Bazley against Temple for masses 1, 1 and 200 and charges −2, −1 and 4

In the 3D continuum (ħ = 1), three particles with masses 1, 1 and 200 and charges −2, −1 and 4 have
H = p₁²/2 + p₂²/2 + p₃²/400 + 2/r₁₂ − 8/r₁₃ − 4/r₂₃.
E is the bottom of the spectrum at zero total momentum, with no exchange symmetry imposed.

Final and intermediate bounds are rounded outwards (lower ones down, upper ones up), with the masses around a fixed centre rounded up. Gaps come from the printed bounds.

1. Bazley's projection. Since p₃² = (p₁ + p₂)² = p₁²/2 − p₂² + 2((1/2)p₁ + p₂)², the kinetic energy is at least that of masses 0.998 and 1.01 around a fixed centre. Without 2/r₁₂ the ground state is exp(−7.984r₁₃ − 4.04r₂₃), at −31.936 − 8.08 = −40.016, and the next level is 6.06 higher. That alone gives E ≥ −40.016. The bare ground state has ⟨r₁₂⟩ = 3/15.968 + 3/8.08 − (3·7.984² + 7·7.984·4.04 + 3·4.04²)/(2·12.024³) ≤ 0.4252, so by Cauchy–Schwarz 2/r₁₂ is at least 2/0.4252 times its projector. That lifts this one state and leaves the next level where it is.
E ≥ −40.016 + min(2/0.4252, 6.06) ≥ −35.313. It also shows that H's second level is at least −33.956.

2. Screened exponents. For ψ = exp(−7.9r₁₃ − 2.5r₂₃),
Hψ/ψ = −34.50165 − 0.0605/r₁₃ − 1.4875/r₂₃ + 2/r₁₂ − 0.09875·cos θ, with θ the angle at 3.
1/r₁₃ has mean and standard deviation 7.9, and 1/r₂₃ has 2.5; cos θ has mean 0 and variance 1/3. These are independent. Particle 2's cloud has the potential 1/r − (2.5 + 1/r)e^(−5r), and ⟨1/r₁₂²⟩ = ∫k dk/((1 + k²/249.64)(1 + k²/25))².
⟨1/r₁₂⟩ = 7.9·2.5·(7.9² + 3·7.9·2.5 + 2.5²)/10.4³ ≈ 2.245803
⟨1/r₁₂²⟩ = 2·19.75²·68.66/56.16² − 8·19.75⁴·ln(7.9/2.5)/56.16³ ≈ 9.076355, so Var(1/r₁₂) ≈ 4.0327
⟨1/(r₁₂r₁₃)⟩ = 7.9²·2.5·12.9/10.4² ≈ 18.60875, so their covariance is about 0.86691
⟨1/(r₁₂r₂₃)⟩ = 2.5²·7.9·18.3/10.4² ≈ 8.353943, so their covariance is about 2.7394
⟨cos θ/r₁₂⟩ = 19.75²/10.4³ ≈ 0.34676
H's mean is −34.50165 − 0.0605·7.9 − 1.4875·2.5 + 2·2.245803, between −34.207 and −34.206, so E ≤ −34.206. Its variance, about (0.0605·7.9)² + (1.4875·2.5)² + 0.09875²/3 + 4·4.0327 − 0.242·0.86691 − 5.95·2.7394 − 0.395·0.34676, is at most 13.55.
Temple's inequality, mean − variance/(second level − mean), gives E ≥ −34.207 − 13.55/(34.206 − 33.956) = −88.407.

3. Retuned exponents, aimed at Temple's bound. For ψ = exp(−7.92r₁₃ − 2.35r₂₃),
Hψ/ψ = −34.29507225 − 0.0404/r₁₃ − 1.63825/r₂₃ + 2/r₁₂ − 0.09306·cos θ.
1/r₁₃ has mean and standard deviation 7.92, and 1/r₂₃ has 2.35.
⟨1/r₁₂⟩ = 7.92·2.35·(7.92² + 3·7.92·2.35 + 2.35²)/10.27³ ≈ 2.1320660
⟨1/r₁₂²⟩ = 2·18.612²·68.2489/57.2039² − 8·18.612⁴·ln(7.92/2.35)/57.2039³ ≈ 8.2188239, so Var(1/r₁₂) ≈ 3.6731
⟨1/(r₁₂r₁₃)⟩ = 7.92²·2.35·12.62/10.27² ≈ 17.637486, so their covariance is about 0.75152
⟨1/(r₁₂r₂₃)⟩ = 2.35²·7.92·18.19/10.27² ≈ 7.5431495, so their covariance is about 2.5328
⟨cos θ/r₁₂⟩ = 18.612²/10.27³ ≈ 0.31980
H's mean is −34.29507225 − 0.0404·7.92 − 1.63825·2.35 + 2·2.1320660, between −34.201 and −34.200, so E ≤ −34.200. Its variance, about (0.0404·7.92)² + (1.63825·2.35)² + 0.09306²/3 + 4·3.6731 − 0.1616·0.75152 − 6.553·2.5328 − 0.37224·0.31980, is at most 12.79.
Temple's inequality gives E ≥ −34.201 − 12.79/(34.200 − 33.956) ≥ −86.620.

Result: −35.313 ≤ E ≤ −34.206. Relative to the trial state's total binding, 34.206, the gaps are 17.0% (no repulsion), 3.2% (Bazley), 158% (Temple, screened exponents) and 153% (Temple, retuned exponents). A large basis gives −34.305 (uncertified), 1.008 above the lower bound and 0.099 below the upper. By Eckart's inequality, the ground state's weight in exp(−7.9r₁₃ − 2.5r₂₃) is at least (34.206 − 33.956)/(35.313 − 33.956) ≥ 0.18.

Second case. Three particles with masses 1, 1 and 200 and charges −3/4, −1 and 4 have
H = p₁²/2 + p₂²/2 + p₃²/400 + 3/(4r₁₂) − 3/r₁₃ − 4/r₂₃.

1. Bazley's projection. Dropping p₃²/400 leaves the masses 1 and 1 around a fixed centre. Without 3/(4r₁₂) the ground state is exp(−3r₁₃ − 4r₂₃), at −9/2 − 8 = −25/2, and the next level is 27/8 higher. That alone gives E ≥ −12.5. The bare ground state has ⟨r₁₂⟩ = 3/6 + 3/8 − (3·3² + 7·3·4 + 3·4²)/(2·7³) ≤ 0.6433, so by Cauchy–Schwarz 3/(4r₁₂) is at least (3/4)/0.6433 times its projector.
E ≥ −25/2 + min((3/4)/0.6433, 27/8) ≥ −11.335. It also shows that H's second level is at least −9.125.

2. Unscreened exponents. For ψ = exp(−2.99r₁₃ − 3.98r₂₃),
Hψ/ψ = −12.45220125 + 0.00495/r₁₃ − 0.0001/r₂₃ + 3/(4r₁₂) − 0.059501·cos θ, with θ the angle at 3.
1/r₁₃ has mean and standard deviation 2.99, and 1/r₂₃ has 3.98; cos θ has mean 0 and variance 1/3. These are independent. Particle 2's cloud has the potential 1/r − (3.98 + 1/r)e^(−7.96r), and ⟨1/r₁₂²⟩ = ∫k dk/((1 + k²/35.7604)(1 + k²/63.3616))².
⟨1/r₁₂⟩ = 2.99·3.98·(2.99² + 3·2.99·3.98 + 3.98²)/6.97³ ≈ 2.12557
⟨1/r₁₂²⟩ = 2·11.9002²·24.7805/6.9003² − 8·11.9002⁴·ln(3.98/2.99)/6.9003³ ≈ 7.74196, so Var(1/r₁₂) ≈ 3.2239
⟨1/(r₁₂r₁₃)⟩ = 2.99²·3.98·10.95/6.97² ≈ 8.01999, so their covariance is about 1.6645
⟨1/(r₁₂r₂₃)⟩ = 3.98²·2.99·9.96/6.97² ≈ 9.71027, so their covariance is about 1.2505
⟨cos θ/r₁₂⟩ = 11.9002²/6.97³ ≈ 0.41823
H's mean is −12.45220125 + 0.00495·2.99 − 0.0001·3.98 + (3/4)·2.12557, between −10.844 and −10.843, so E ≤ −10.843. Its variance, about (0.00495·2.99)² + (0.0001·3.98)² + 0.059501²/3 + (9/16)·3.2239 + 0.007425·1.6645 − 0.00015·1.2505 − 0.0892515·0.41823, is at most 1.790.
Temple's inequality, mean − variance/(second level − mean), gives E ≥ −10.844 − 1.790/(10.843 − 9.125) ≥ −11.886.

3. Screened exponents. For ψ = exp(−2.6r₁₃ − 3.8r₂₃),
Hψ/ψ = −10.653 − 0.387/r₁₃ − 0.181/r₂₃ + 3/(4r₁₂) − 0.0494·cos θ.
1/r₁₃ has mean and standard deviation 2.6, and 1/r₂₃ has 3.8.
⟨1/r₁₂⟩ = 2.6·3.8·(2.6² + 3·2.6·3.8 + 3.8²)/6.4³ ≈ 1.916119
⟨1/r₁₂²⟩ = 2·9.88²·21.2/7.68² − 8·9.88⁴·ln(3.8/2.6)/7.68³ ≈ 6.310193, so Var(1/r₁₂) ≈ 2.6387
⟨1/(r₁₂r₁₃)⟩ = 2.6²·3.8·10.2/6.4² ≈ 6.396914, so their covariance is about 1.4150
⟨1/(r₁₂r₂₃)⟩ = 3.8²·2.6·9/6.4² ≈ 8.249414, so their covariance is about 0.96816
⟨cos θ/r₁₂⟩ = 9.88²/6.4³ ≈ 0.37237
H's mean is −10.653 − 0.387·2.6 − 0.181·3.8 + (3/4)·1.916119, between −10.910 and −10.909, so E ≤ −10.909. Its variance, about (0.387·2.6)² + (0.181·3.8)² + 0.0494²/3 + (9/16)·2.6387 − 0.5805·1.4150 − 0.2715·0.96816 − 0.0741·0.37237, is at most 1.859.
Temple's inequality gives E ≥ −10.910 − 1.859/(10.909 − 9.125) ≥ −11.953.

4. Retuned exponents, aimed at Temple's bound. For ψ = exp(−2.8r₁₃ − 3.92r₂₃),
Hψ/ψ = −11.661216 − 0.186/r₁₃ − 0.0604/r₂₃ + 3/(4r₁₂) − 0.05488·cos θ.
1/r₁₃ has mean and standard deviation 2.8, and 1/r₂₃ has 3.92.
⟨1/r₁₂⟩ = 2.8·3.92·(2.8² + 3·2.8·3.92 + 3.92²)/6.72³ ≈ 2.03032
⟨1/r₁₂²⟩ = 2·10.976²·23.2064/7.5264² − 8·10.976⁴·ln(3.92/2.8)/7.5264³ ≈ 7.07439, so Var(1/r₁₂) ≈ 2.9522
⟨1/(r₁₂r₁₃)⟩ = 2.8²·3.92·10.64/6.72² ≈ 7.24111, so their covariance is about 1.5562
⟨1/(r₁₂r₂₃)⟩ = 3.92²·2.8·9.52/6.72² ≈ 9.07044, so their covariance is about 1.1116
⟨cos θ/r₁₂⟩ = 10.976²/6.72³ ≈ 0.39699
H's mean is −11.661216 − 0.186·2.8 − 0.0604·3.92 + (3/4)·2.03032, between −10.897 and −10.896, so E ≤ −10.896. Its variance, about (0.186·2.8)² + (0.0604·3.92)² + 0.05488²/3 + (9/16)·2.9522 − 0.279·1.5562 − 0.0906·1.1116 − 0.08232·0.39699, is at most 1.422.
Temple's inequality gives E ≥ −10.897 − 1.422/(10.896 − 9.125) ≥ −11.700.

Result: −11.335 ≤ E ≤ −10.909. Relative to the trial state's total binding, 10.909, the gaps are 14.6% (no repulsion), 3.9% (Bazley), 9.0% (Temple, unscreened exponents), 9.6% (Temple, screened exponents) and 7.3% (Temple, retuned exponents). A large basis gives −10.940 (uncertified). By Eckart's inequality, the ground state's weight in exp(−2.6r₁₃ − 3.8r₂₃) is at least (10.909 − 9.125)/(11.335 − 9.125) ≥ 0.80.